Lower bounds from smaller clusters, for charges (+3, −1, −2, −1) of masses (∞, 5, 3, 1) in a plane

Four point charges move in a continuous plane, with H = Σ pᵢ²/2mᵢ + Σᵢ<ⱼ qᵢqⱼ/rᵢⱼ and ħ = 1. Particles 1 to 4 have charges +3, −1, −2, −1 and masses ∞, 5, 3, 1. E is the bottom of the spectrum. Labels such as 12 name groups of particles. Bound E by splitting H.

Bounds are rounded outwards (lower ones down, upper ones up). Gaps, and percentages of them, come from the printed numbers.

If H is split into pieces, E is at least the sum of their ground energies. An attraction −g/r with kinetic energy νk²/2, where the momentum k is conjugate to the separation, has the ground energy −2g²/ν. An isolated pair has ν = 1/mᵢ + 1/mⱼ:
attracting pairs | g | ν | energy alone
12 | 3 | 0.2 | −90
13 | 6 | 1/3 | −216
14 | 3 | 1 | −18

Drop the repulsions (23, 24, 34) and divide each particle's kinetic energy equally among its attractions. Rounded down, the pairs get ν₁₂ = 0.2; ν₁₃ = 1/3; ν₁₄ = 1, so E ≥ −2[9/0.2 + 36/(1/3) + 9/1] = −324.00. Letting each k mix in the other particles' momenta was found to gain under 2%.

A triple can also keep part of a repulsion. Each takes a positive part of the kinetic form, which fixes its three ν (rounded here, with their shares of the isolated values; the rest of each is spent in triples that lack that pair). Its energy is at least inf (hφ)/φ for its Hamiltonian h and any φ > 0 (Barta). Here log φ is a polynomial of 255 terms in compactified distances, and Bernstein expansions verify the infimum. With optimized shares:
123: potential −2.85/r₁₂ − 5.52/r₁₃ + 2/r₂₃, with ν₁₂ = 0.1869 (93%), ν₁₃ = 0.3056 (92%), ν₂₃ = 0.4885 (92%). Its pair 13 alone would have −199.4, and the triple is above −221.453.
124: potential −0.15/r₁₂ − 0.9/r₁₄ + 1/r₂₄, with ν₁₂ = 0.01304 (6.5%), ν₁₄ = 0.46956 (47%), ν₂₄ = 0.48179 (40%). Its pair 12 alone would have −3.451, and the triple is above −3.633.
134: potential −0.48/r₁₃ − 2.1/r₁₄ + 2/r₃₄, with ν₁₃ = 0.02774 (8.3%), ν₁₄ = 0.53036 (53%), ν₃₄ = 0.54804 (41%). Its pair 14 alone would have −16.63, and the triple is above −17.117.
So E ≥ −221.453 − 3.633 − 17.117 ≥ −242.21.

From above, 200 correlated Gaussians give E ≤ −240.25, in ball arithmetic. Relative to that energy:
pieces | E ≥ | gap | seconds
pairs, equal shares | −324.00 | 35% | –
triples | −242.21 | 0.82% | 44
Thus −242.21 ≤ E ≤ −240.25, from the row for triples. Triples close 98% of the gap that pairs leave.

The rest is uncertified. The triples' own trial energies add up to −240.27, so up to about 99% of their gap comes from bounding them, and the rest from the splitting. With the repulsions dropped, the best triples would give about −324. In the Gaussian state the repulsion is 53.4 (23), 0.106 (24) and 0.212 (34), or 64% of the pairs' gap of 83.75. Each triple's mean in that state exceeds its bound. The last column is the loss, relative to |E|, of the best splitting without that triple and its copies.
triple | mean | excess, over all copies | loss without it
123 | −220.463 | 0.990 | 27%
124 | −3.293 | 0.340 | 0.86%
134 | −16.497 | 0.620 | 3.7%

The relaxations' optimal ⟨1/r⟩, beside the Gaussian state's:
pairs | coupling | triples' optimum | Gaussians
12 | −3 | 42 | 42.0
13 | −6 | 68 | 68.0
14 | −3 | 0.35 | 0.106
23 | +2 | 26 | 26.7
24 | +1 | not resolved | 0.106
34 | +2 | not resolved | 0.106